Certified correlations of a spin-(½, ½, 1) Heisenberg strip with three sites, one triangle and one square per cell

Each cell n ∈ ℤ has spins aₙ, bₙ and cₙ of lengths ½, ½ and 1 (ħ = 1), and

H = Σₙ [0.75 (aₙ·bₙ + aₙ·cₙ + bₙ·cₙ) + aₙ·aₙ₊₁ + bₙ·bₙ₊₁].

Bound the mean of O = bₙ·aₙ₊₁, averaged over n, in every ground state, and then other correlations.

Bounds, including those on probabilities, are rounded outwards (lower ones down, upper ones up). Widths and probabilities come from the printed bounds.

The spectrum of O runs from −0.75 to 0.25. A matrix-product state of bond dimension χ = 48 has energy at most U = −1.632 per cell. A ground state of H is a trial state for H + tΣₙO, so if that operator's energy is at least L(t), then t⟨O⟩ ≥ L(t) − U.

For t = 2, that operator is the sum of the translates of

K = 0.375 a₁·b₁ + 0.375 a₂·b₂ + 0.75 a₂·c₂ + 0.75 b₁·c₁ + a₁·a₂ + b₁·b₂ + 2 b₁·a₂.

The lowest sectors of K begin at −2.458 for total spin 0, −2.415 for 1 and −2.298 for 2. So ⟨O⟩ ≥ (−2.458 + 1.632)/2 ≥ −0.413.

For t = −2, take

K = 0.5 a₁·b₁ + 0.25 a₂·b₂ + 0.2 a₁·c₁ + 0.55 a₂·c₂ + 0.4 b₁·c₁ + 0.35 b₂·c₂ + 0.5 a₁·a₂ + 0.5 a₂·a₃ + b₁·b₂ − 1.4 b₁·a₂ − 0.6 b₂·a₃.

The lowest sectors of K begin at −1.967 for total spin ½, −1.958 for 3/2 and −1.906 for 5/2. So ⟨O⟩ ≤ (−1.967 + 1.632)/(−2) ≤ 0.168.

Averaged over translations, any state's density matrix on the consecutive sites c₁, a₂, b₂, c₂, a₃, b₃, c₃, a₄, b₄ (written c₁…b₄) has equal marginals on its first and last six spins. Minimizing the energy over all such matrices, at round values of t picked with hindsight from the optimization below, gives:

t | L(t) | ⟨O⟩
−1 | −1.675 | ≤ 0.043
−0.5 | −1.645 | ≤ 0.026
−0.2 | −1.6545 | ≤ 0.113
0.2 | −1.6993 | ≥ −0.337
0.5 | −1.755 | ≥ −0.246
1 | −1.886 | ≥ −0.254

With t optimized for each side, and shown rounded, the interval closes as follows. Each row rests on separate certificates, which are not printed. Widths are fractions of the operator's spectral range.

best cluster tried of each length, by L(0) | L(0) | best t (lower, upper) | ⟨O⟩ | width | time
a₁…b₂ | −1.990 | 1.64, −6.5 | −0.504 to 0.239 | 74% | 0.1 s
a₁…c₂ | −1.990 | 2.05, −5.5 | −0.411 to 0.234 | 65% | 0.2 s
a₁…a₃ | −1.843 | 1.5, −1.93 | −0.340 to 0.160 | 50% | 0.2 s
a₁…b₃ | −1.698 | 0.855, −0.75514 | −0.282 to 0.061 | 34% | 0.3 s
c₁…b₄ | −1.673 | 0.64, −0.5856 | −0.243 to 0.024 | 27% | 1 s

Without any U, c₁…b₄ allows −0.75 to 0.25; with U = −1.062 (χ = 1), −0.575 to 0.25; with U = −1.398 (χ = 2), −0.436 to 0.220; with U = −1.582 (χ = 4), −0.304 to 0.092; with U = −1.612 (χ = 8), −0.270 to 0.055.

The same method bounds other means. The last two columns, from the density matrix that gives L(0) and from the trial state, are uncertified.

operator | spectral range | proved on c₁…b₄ | width | at L(0) | trial state
aₙ·bₙ | 1 | 0.017 to 0.237 | 22% | 0.159 | 0.171
aₙ·cₙ | 1.5 | −0.934 to −0.469 | 31% | −0.749 | −0.776
aₙ·aₙ₊₁ | 1 | −0.439 to −0.192 | 25% | −0.335 | −0.298
cₙ·aₙ₊₁ | 1.5 | 0.213 to 0.466 | 17% | 0.377 | 0.349
bₙ·aₙ₊₁ | 1 | −0.243 to 0.024 | 27% | −0.112 | −0.105
cₙ·cₙ₊₁ | 3 | −1.279 to −0.713 | 19% | −1.057 | −0.921
cₙ·aₙ₊₂ | 1.5 | −0.557 to −0.037 | 35% | −0.330 | −0.233
bₙ·aₙ₊₂ | 1 | −0.099 to 0.216 | 32% | 0.116 | 0.083
aₙ·aₙ₊₂ | 1 | −0.015 to 0.248 | 26% | 0.195 | 0.118

These averages over n have consequences. The term 0.75 aₙ·bₙ has a positive mean energy, at least 0.012. The spins aₙ and cₙ add up to ½ with mean probability 64.6 to 95.6%. The signs of ⟨bₙ·aₙ₊₁⟩, ⟨bₙ·aₙ₊₂⟩ and ⟨aₙ·aₙ₊₂⟩ stay open.